Ground-state bootstrap of a circuit of five Josephson junctions on four islands

Superconducting islands 1, 2, 3 and 4 and the ground, 0, are joined by the junctions 1–0, 1–3, 2–4, 3–4 (area 2) and 4–0. A junction of the default area, 1, has capacitance C and Josephson energy 0.5, in units of e²/2C. A further capacitance C joins 2–0. H = 4nᵀc⁻¹n + V, where c is the capacitance matrix in units of C, nⱼ = −i ∂/∂φⱼ counts Cooper pairs, with no cut-off, and
  V = −0.5 cos φ₁ − 0.5 cos φ₄ − 0.5 cos(φ₁ − φ₃) − 0.5 cos(φ₂ − φ₄) − cos(φ₃ − φ₄).
Bound the ground energy E₀ on both sides.

Bounds, including derived ones, are rounded outwards (lower ones down, upper ones up). Gaps and growth factors come from the printed numbers.

Here c = [2, 0, −1, 0; 0, 2, 0, −1; −1, 0, 3, −2; 0, −1, −2, 4], so the charging energy is (52n₁² + 16n₁n₂ + 56n₁n₃ + 32n₁n₄ + 48n₂² + 32n₂n₃ + 40n₂n₄ + 56n₃² + 64n₃n₄ + 40n₄²)/19. The ground state is invariant under (φ₁, φ₂, φ₃, φ₄) → (−φ₁, −φ₂, −φ₃, −φ₄). For an angle θ, write i[H, θ] = 2κm with [θ, m] = i, and V′ = i[m, V]. The stationarity of m sin tθ is the recursion 2κt⟨m cos tθ m⟩ = ⟨V′ sin tθ⟩ − ½κt³⟨cos tθ⟩. For instance, at t = 1:
  θ = φ₁: κ = 52/19, m = (13n₁ + 2n₂ + 7n₃ + 4n₄)/13, V′ = (13 sin φ₁ + 4 sin φ₄ + 6 sin(φ₁ − φ₃) − 2 sin(φ₂ − φ₄) + 6 sin(φ₃ − φ₄))/26
    ⟨m cos θ m⟩ = (247 − 1352⟨cos φ₁⟩ + 114⟨cos φ₃⟩ − 247⟨cos 2φ₁⟩ − 76⟨cos(φ₁ + φ₄)⟩ + 76⟨cos(φ₁ − φ₄)⟩ − 114⟨cos(2φ₁ − φ₃)⟩ + 38⟨cos(φ₁ + φ₂ − φ₄)⟩ − 114⟨cos(φ₁ + φ₃ − φ₄)⟩ + 114⟨cos(φ₁ − φ₃ + φ₄)⟩ − 38⟨cos(φ₁ − φ₂ + φ₄)⟩)/5408
  θ = φ₁ − φ₃: κ = 52/19, m = (6n₁ − 2n₂ − 7n₃ − 4n₄)/13, V′ = (6 sin φ₁ − 4 sin φ₄ + 13 sin(φ₁ − φ₃) + 2 sin(φ₂ − φ₄) − 6 sin(φ₃ − φ₄))/26
    ⟨m cos θ m⟩ = (247 + 114⟨cos φ₃⟩ + 114⟨cos(φ₁ − φ₄)⟩ − 1352⟨cos(φ₁ − φ₃)⟩ − 114⟨cos(2φ₁ − φ₃)⟩ + 76⟨cos(φ₁ − φ₃ + φ₄)⟩ − 76⟨cos(φ₁ − φ₃ − φ₄)⟩ − 247⟨cos(2φ₁ − 2φ₃)⟩ − 38⟨cos(φ₁ + φ₂ − φ₃ − φ₄)⟩ − 114⟨cos(φ₁ − 2φ₃ + φ₄)⟩ + 38⟨cos(φ₁ − φ₂ − φ₃ + φ₄)⟩)/5408

For a real periodic F, H is the local energy ε = (H exp F)/exp F plus a positive form in the operators ∂ⱼ − ∂ⱼF. Take
  F = 0.16 cos φ₁ + 0.18 cos φ₄ + 0.16 cos(φ₁ − φ₃) + 0.17 cos(φ₂ − φ₄) + 0.37 cos(φ₃ − φ₄)
  ∂₁F = −0.16 sin φ₁ − 0.16 sin(φ₁ − φ₃)
  ∂₂F = −0.17 sin(φ₂ − φ₄)
  ∂₃F = 0.16 sin(φ₁ − φ₃) − 0.37 sin(φ₃ − φ₄)
  ∂₄F = −0.18 sin φ₄ + 0.17 sin(φ₂ − φ₄) + 0.37 sin(φ₃ − φ₄)
  ε = (−12158 − 2950 cos φ₁ − 1530 cos φ₂ − 2868 cos φ₃ − 5750 cos φ₄ + 1664 cos 2φ₁ + 1152 cos(φ₁ + φ₄) − 2928 cos(φ₁ − φ₄) − 2950 cos(φ₁ − φ₃) − 3350 cos(φ₂ − φ₄) − 629 cos(φ₂ − φ₃) − 17900 cos(φ₃ − φ₄) + 1620 cos 2φ₄ + 1536 cos(2φ₁ − φ₃) − 544 cos(φ₁ + φ₂ − φ₄) + 1776 cos(φ₁ + φ₃ − φ₄) − 2928 cos(φ₁ − φ₃ + φ₄) + 1152 cos(φ₁ − φ₃ − φ₄) + 544 cos(φ₁ − φ₂ + φ₄) + 1530 cos(φ₂ − 2φ₄) + 1332 cos(φ₃ − 2φ₄) + 1664 cos(2φ₁ − 2φ₃) + 544 cos(φ₁ + φ₂ − φ₃ − φ₄) + 1776 cos(φ₁ − 2φ₃ + φ₄) − 544 cos(φ₁ − φ₂ − φ₃ + φ₄) + 1734 cos(2φ₂ − 2φ₄) + 629 cos(φ₂ + φ₃ − 2φ₄) + 5476 cos(2φ₃ − 2φ₄))/47500
A sum of squares proves ε ≥ −0.91, so E₀ ≥ −0.91.

At level L, an operator O combines products of up to L of V's exponentials, and of up to L − 1 with one nⱼ. Every state has ⟨O†O⟩ ≥ 0, and the ground state is stationary and has ⟨O†[H, O]⟩ ≥ 0 too. The least and greatest ⟨H⟩ that they allow bound E₀, by exactly checked semidefinite duals. The gap is from the lower bound to the best trial energy, relative to the energy gained from V, −E₀ ≈ 0.479.

L | operators | lower, from ⟨O†O⟩ alone | lower | upper | gap | seconds
1 | 15 | −0.808 | −0.586 | none | 0.22 | 0.09
2 | 99 | −0.496 | −0.4814 | 1.724 | 0.0042 | 130

Trial states give E₀ ≤ −0.127 (a product state) and E₀ ≤ −0.4794 (all |nⱼ| ≤ 6). The bootstrap's upper bound can't pass about 0.25, the ground energy with n shifted by (0.5, 0.5, 0, 0), whose commutators are the same. With constraints left out at level 2:

restriction | lower | distance from the best trial energy grows by
no exponential multiplies an nⱼ | −0.497 | ×8.8
⟨O†[H, O]⟩ ≥ 0 only at level 1, stationarity kept | −0.494 | ×7.3
no new operator uses φ₄ | −0.493 | ×6.8

The constraints bound other means too. The last two columns are uncertified.

mean of | certified at level 2, with ⟨H⟩ ≤ the trial energy | an optimum of ⟨O†O⟩ ≥ 0 at level 1 | product state
cos φ₁ | [0.204, 0.237] | 0.40 | 0.20
cos(φ₁ − φ₃) | [0.204, 0.237] | 0.40 | 0.026

With a flux phase of π on junction 3–4 instead, level 2 and a trial state put E₀ in [−0.44596, −0.44511], higher by at least 0.0334.